H₄³⁺ as a centred triangle, lowest π state: a lower bound from the local energy, built term by term

An electron moves around these fixed nuclei, with positions (x, y, z) in bohr:
  1: charge 1 at (0, 0, 0)
  2: charge 1 at (1.4, 0, 0)
  3: charge 1 at (−0.7, 1.21, 0)
  4: charge 1 at (−0.7, −1.21, 0)
E is the lowest level that is odd in z. In atomic units, without the constant repulsion between the nuclei, H = −∇²/2 + V, where V is the sum over the nuclei of −(charge)/(distance from the nucleus). The lowest such state is χ = z times a positive function, as it has no nodes beyond those that its symmetry forces. Since ∇²χ = 0, ∇²(χf) = χΔf, where Δf = ∇²f + 2∇χ·∇f/χ.
A variational calculation with many Gaussians gives E ≈ −1.2952 (computed). The task is to prove a lower bound without a basis set.

Terms that are alike share a coefficient, and are written as sums:
  Σ is over all the nuclei
  Σ_A is over nucleus 1
  Σ_B is over nuclei 2, 3 and 4
  Σ_K is over the pairs (1, 2), (1, 3) and (1, 4), 1.4 apart
Inside a sum, a is the electron's distance from the first nucleus and b from the second. So |∇a| = 1 and Δa = 4/a, and c = ∇a·∇b is the cosine of the angle between the directions to the two nuclei. Also r² = x² + y² + z².

The local energy of φ = χ exp(−S) is
  W = Hφ/φ = V + ΔS/2 − |∇S|²/2.
For any state ψ of this symmetry, integration by parts gives ⟨ψ|H − W|ψ⟩ = ∫|∇ψ − ψ∇φ/φ|²/2 ≥ 0, so E ≥ inf W (Barta's inequality). Here S must be finite inside the region. It may have cusps, but no kink across a surface, which would add a delta function to W. W is concave in the coefficients of S, so optimizing them is a convex problem with one constraint for each configuration, and only a few constraints are active. Adding a multiple of f to S changes W at the rate Δf/2 − ∇S·∇f. It can raise the best bound by at most its coefficient times the sum of these rates, weighted by the active constraints' Lagrange multipliers. Limits are for ε → 0⁺. Where W diverges, the constraint is that its leading coefficient is not negative, and the rates are those of that coefficient. The rates use the printed coefficients. Multipliers and optimized values are only computed. The multipliers add up to 1, apart from those where W diverges, and negligible ones are left out. “Proved” means that W ≥ the bound was verified for all configurations by interval arithmetic on boxes, with 1/r as a coordinate far away, and with each pole bounded through its coefficient. Proved bounds are rounded down, and the gaps and their percentages come from the bounds and E as printed.

Start with S = α Σ_A(a) + β Σ_B(a), a product of orbitals on all the nuclei. W's poles at the nuclei must not be negative, so α ≥ 1/2 and β ≥ 1/2. But far away all the ∇a are parallel, so |∇S|² tends to at least 4, and the best bound is only −2. S needs each cusp only near its own nucleus.

Each new term comes from a scan of simple ones, with additive constants sized from the variational calculation. Every candidate in turn is added, with all the coefficients roughly optimized, and one is picked by how close its bound comes to the computed E, with a penalty for a long formula. The other candidates shown are sampled afterwards, favouring those that gain, but leaving out any that beat it or nearly tie. Pairs of the candidates shown are tried too, though some may be skipped. A pair is kept only if it looks clearly better than those tried that include the term picked and have no tiny coefficient. The search also tries dropping a term that it added earlier. These tries are reported only when they are adopted.

Round 1. About 90 candidates are tried for a term γf, including these:
  f = Σ_A(1/(1 + a²)), Δf = Σ_A(8a²/(1 + a²)³ − 10/(1 + a²)²).
  f = Σ_K((a − b)²/(a + b)²), Δf = Σ_K(8(a − b)/(a(a + b)²) − 8(a − b)/(b(a + b)²) + 4(1 − c)/(a + b)² − 8(a − b)²/(a(a + b)³) − 8(a − b)²/(b(a + b)³) + 12(1 + c)(a − b)²/(a + b)⁴).
  f = ln(0.7 Σ_A(exp(−0.25a)) + Σ_B(exp(−0.25a))).
  f = ln(Σ(1/(3 + a)²)), for which, with m for the sum, ∇m = Σ((−2/(3 + a)³)∇a), Δm = Σ(6/(3 + a)⁴ − 8/(a(3 + a)³)) and Δf = Δm/m − |∇m|²/m².
  f = Σ_K(1/(a² + b²)), Δf = Σ_K(−20/(a² + b²)² + 8a²/(a² + b²)³ + 8b²/(a² + b²)³ + 16abc/(a² + b²)³).
  f = Σ_K(a/(0.5 + b)), Δf = Σ_K(4/(a(0.5 + b)) − 4a/(b(0.5 + b)²) − 2c/(0.5 + b)² + 2a/(0.5 + b)³).
  f = ln(2 Σ_A(exp(−0.6a)) + Σ_B(exp(−0.6a))).
With all the coefficients optimized again:
  f | best γ | bound
  Σ_A(1/(1 + a²)) | no gain (meaning under about 1% of what is left to gain)
  Σ_K((a − b)²/(a + b)²) | −0.18 | −1.467
  ln(0.7 Σ_A(exp(−0.25a)) + Σ_B(exp(−0.25a))) | −6.5 | −1.327
  ln(Σ(1/(3 + a)²)) | −1.6 | −1.367
  Σ_K(1/(a² + b²)) | no gain
  Σ_K(a/(0.5 + b)) | −0.24 | −1.503
  ln(2 Σ_A(exp(−0.6a)) + Σ_B(exp(−0.6a))) | −1.3 | −1.313
Keep ln(2 Σ_A(exp(−0.6a)) + Σ_B(exp(−0.6a))), so that S = α Σ_A(a) + β Σ_B(a) + γ ln(2 Σ_A(exp(−0.6a)) + Σ_B(exp(−0.6a))).
With γ = −1.3, β = 0.217 and α = 0.027, E ≥ −1.3139 is proved, which leaves a gap of 0.019 to the computed E.
At the optimum, the active constraints are:
  (1) (−0.02, 0, 1.55), 1.6 from nucleus 1: multiplier 0.81
  (2) (−1.2, 2.1, 0), 1.0 from nucleus 3: multiplier 0.19
  (3) (ε, 0, 0), on nucleus 1: εW → 2α − 0.728γ − 1 (to three digits), multiplier 0.017

Round 2. About 60 candidates are tried for a term δf, including these:
  f = Σ_B(a²/(5 + a)), Δf = Σ_B(10/(5 + a) − 8a/(5 + a)² + 2a²/(5 + a)³).
  f = Σ_K(1/(a² + b²)).
  f = ln(Σ(a)), for which, with m for the sum, ∇m = Σ((1)∇a), Δm = Σ(4/a) and Δf = Δm/m − |∇m|²/m².
  f = Σ_K(ln(a² + b²)), Δf = Σ_K(20/(a² + b²) − 4a²/(a² + b²)² − 4b²/(a² + b²)² − 8abc/(a² + b²)²).
One more from the sample is left out, because its weighted sum of rates is unreliable.
With all the coefficients optimized again:
  f | rates at (1), (2), (3) | weighted sum | best δ | bound
  Σ_B(a²/(5 + a)) | 0.33, −0.56, 0 | 0.16 | 0.097 | −1.3002
  Σ_K(1/(a² + b²)) | 0.28, 0.23, 0 | 0.27 | 0.010 | −1.3110
  ln(Σ(a)) | −0.042, −0.22, 0.48 | −0.068 | −0.27 | −1.2988
  Σ_K(ln(a² + b²)) | −0.34, −1.6, 0 | −0.58 | −0.020 | −1.3052
Keep ln(Σ(a)), so that S = α Σ_A(a) + β Σ_B(a) + γ ln(2 Σ_A(exp(−0.6a)) + Σ_B(exp(−0.6a))) + δ ln(Σ(a)).
With δ = −0.27, γ = −1.47, β = 0.195 and α = 0.1018, E ≥ −1.299 is proved, which leaves a gap of 0.0038.
At the optimum, the active constraints are:
  (1) (−0.8, 0, 0.9), 1.2 from nucleus 1: multiplier 0.53
  (2) (−2.7, 0, 0), 2.3 from nuclei 3 and 4: multiplier 0.27
  (3) (−1.5, 2.6, 0), 1.6 from nucleus 3: multiplier 0.2

Round 3. About 40 candidates are tried for a term ηf, including these:
  f = Σ_A(ln(3 + a²)), Δf = Σ_A(10/(3 + a²) − 4a²/(3 + a²)²).
  f = Σ_A(1/(3 + a²)), Δf = Σ_A(8a²/(3 + a²)³ − 10/(3 + a²)²).
  f = Σ_A(ln(1 + a²)), Δf = Σ_A(10/(1 + a²) − 4a²/(1 + a²)²).
  f = ln(Σ(1/(1 + a)²)), for which, with m for the sum, ∇m = Σ((−2/(1 + a)³)∇a), Δm = Σ(6/(1 + a)⁴ − 8/(a(1 + a)³)) and Δf = Δm/m − |∇m|²/m².
  f = ln(Σ(1/(3 + a)⁴)), for which, with m for the sum, ∇m = Σ((−4/(3 + a)⁵)∇a), Δm = Σ(20/(3 + a)⁶ − 16/(a(3 + a)⁵)) and Δf = Δm/m − |∇m|²/m².
With all the coefficients optimized again:
  f | rates at (1), (2), (3) | weighted sum | best η | bound
  Σ_A(ln(3 + a²)) | 0.414, −0.366, −0.436 | 0.033 | 0.011 | −1.2987
  Σ_A(1/(3 + a²)) | −0.060, 0.049, 0.047 | −0.0092 | −0.064 | −1.2986
  Σ_A(ln(1 + a²)) | 0.53, −0.50, −0.55 | 0.036 | 0.016 | −1.2986
  ln(Σ(1/(1 + a)²)) | −0.19, 0.35, 0.38 | 0.070 | 0.031 | −1.2973
  ln(Σ(1/(3 + a)⁴)) | −0.28, 0.42, 0.41 | 0.047 | 0.081 | −1.2967
Keep ln(Σ(1/(3 + a)⁴)), so that S = α Σ_A(a) + β Σ_B(a) + γ ln(2 Σ_A(exp(−0.6a)) + Σ_B(exp(−0.6a))) + δ ln(Σ(a)) + η ln(Σ(1/(3 + a)⁴)).
With η = 0.08, δ = −0.195, γ = −1.6, β = 0.1982 and α = 0.0485, E ≥ −1.29679 is proved, which leaves a gap of 0.0016.

So far, S = 0.0485 Σ_A(a) + 0.1982 Σ_B(a) − 1.6 ln(2 Σ_A(exp(−0.6a)) + Σ_B(exp(−0.6a))) − 0.195 ln(Σ(a)) + 0.08 ln(Σ(1/(3 + a)⁴))
gives E ≥ −1.29679. The gap is 0.12% of the binding energy, −E.

The search went further. Those steps are left out, as each gained little or was not proved, but they did lead to a better bound. The best one proved is E ≥ −1.29656, which leaves a gap of 0.0014, and comes from
  S = 0.0298 Σ_A(a) + 0.1845 Σ_B(a) − 1.7 ln(2 Σ_A(exp(−0.6a)) + Σ_B(exp(−0.6a))) − 0.187 ln(Σ(a)) + 0.086 ln(Σ(1/(3 + a)⁴)) + 0.003 Σ_K((a − b)²).